15 repelling beads joined by 30 springs into a circulant graph

Classical beads a to o move in three dimensions. Each of the springs ab, ad, ai, an, bc, be, bo, cd, ci, ck, de, dh, ef, en, fg, fm, fo, gh, gj, gl, hi, hk, ij, jk, jm, kl, lm, lo, mn, no has the energy r²/2, and each of the 105 pairs of beads adds 1/r, r being their distance. Springs can cross. Enclose the lowest energy E₀.

Bounds are rounded outwards (lower ones down, upper ones up), the best c down, and energies in other dimensions up. Unless stated otherwise, gaps come from the printed bounds.

For any w > 0, 1/r ≥ m(w) − wr²/2 with m = (3/2)w^(1/3), and equality at w = 1/r³. Giving each pair a weight w leaves Σ m(w) plus a quadratic form in the positions, with the matrix Ω = L − L(w), where L is the springs' graph Laplacian and L(w) that of the weights. So Ω ⪰ 0 proves E₀ ≥ Σ m(w).

Equal weights. The degrees are 4, 4, 4, 4, 4, 4, 4, 4, 4, 4, 4, 4, 4, 4, 4, and det(λ − L) = λ(λ − 3)²(λ − 5)⁴(λ⁴ − 17λ³ + 99λ² − 233λ + 181)². Its lowest nonzero root, 1.5549, must cover the eigenvalue 15w of L(w), so w = 0.1036 (rounded down) and E₀ ≥ 73.97.

Paths. There are 30, 45, 30 pairs at graph distances D = 1, 2, 3. Try w = c/D³. By Cauchy–Schwarz a pair's r² is at most D times the sum of r² along a shortest path, so it loads each spring there by c/D², shared equally among such paths. The loads, divided by c, are
ai an bc bo ck de dh ef fg gh ij jm kl lo mn: 1 + (11/3)/4 + (7/2)/9 = 2.3056
ab ad be cd ci en fm fo gj gl hi hk jk lm no: 1 + (7/3)/4 + (5/2)/9 = 1.8611
Loads up to 1 keep Ω ⪰ 0, so c ≈ 0.4337. The unrounded c gives m ≈ 1.1354, 0.5677, 0.3785 and E₀ ≥ 70.96. Testing Ω directly allows c = 0.5926, for 78.74.

Free weights. E is convex in the Gram matrix of the beads, so its minimum in 14 dimensions is easy to find, and its unrounded distances give the best w, here rounded down.
pairs | D | r | w | m | r in 3D
ab ad be cd ci en fm fo gj gl hi hk jk lm no | 1 | 1.250 | 0.511 | 1.1992 | 0.98–1.50
ai an bc bo ck de dh ef fg gh ij jm kl lo mn | 1 | 1.485 | 0.305 | 1.0097 | 1.46–1.75
ac ae bd bn ch di eo fl fn gk gm hj ik jl mo | 2 | 1.531 | 0.278 | 0.9790 | 1.30–1.82
ah ao bf bi ce cj dk dn em fj gi go hl km ln | 2 | 2.193 | 0.0947 | 0.6837 | 2.20–2.29
aj am bk bl cl co df dg eg eh fh im in jn ko | 2 | 2.402 | 0.0721 | 0.6243 | 2.36–2.84
af ak bh bm cg cn dj do ei el fk gn hm il jo | 3 | 2.464 | 0.0668 | 0.6086 | 2.45–2.63
ag al bg bj cf cm dl dm ej ek fi hn ho io kn | 3 | 2.756 | 0.0477 | 0.5440 | 2.82–2.85
Ω has the diagonal 1.249, 1.249, 1.249, 1.249, 1.249, 1.249, 1.249, 1.249, 1.249, 1.249, 1.249, 1.249, 1.249, 1.249, 1.249, and exact elimination finds only the positive pivots 1.25, 1.06, 0.863, 0.923, 0.593, 0.674, 0.699, 0.02, 0.399, 0.432, 0.06, 0.06, 0.01, 0.01. So E₀ ≥ 84.72. Weights of 14 digits (0.02 s) give 84.76, and with the best of 150 descents in 3D,
84.76 ≤ E₀ ≤ 86.47.

Relative to the upper bound, the gap is 14% with equal weights, 18% with paths, 8.9% with the best c and 2.0% with free weights. The relaxed optimum spans 4 dimensions (numerically), with Σx² = 12.0, 12.0, 3.22, 3.22 along its principal axes. The trial has Σx² = 13.3, 13.3, 5.20. Of the gap, from unrounded values, 10.0% is the quadratic form Ω, and the tangents lose 90.0%, led by the rows of ab (50.6%), ac (23.6%) and ai (8.8%). The best energies found in 1D (125.45) and in 2D (90.60) obey the same bound.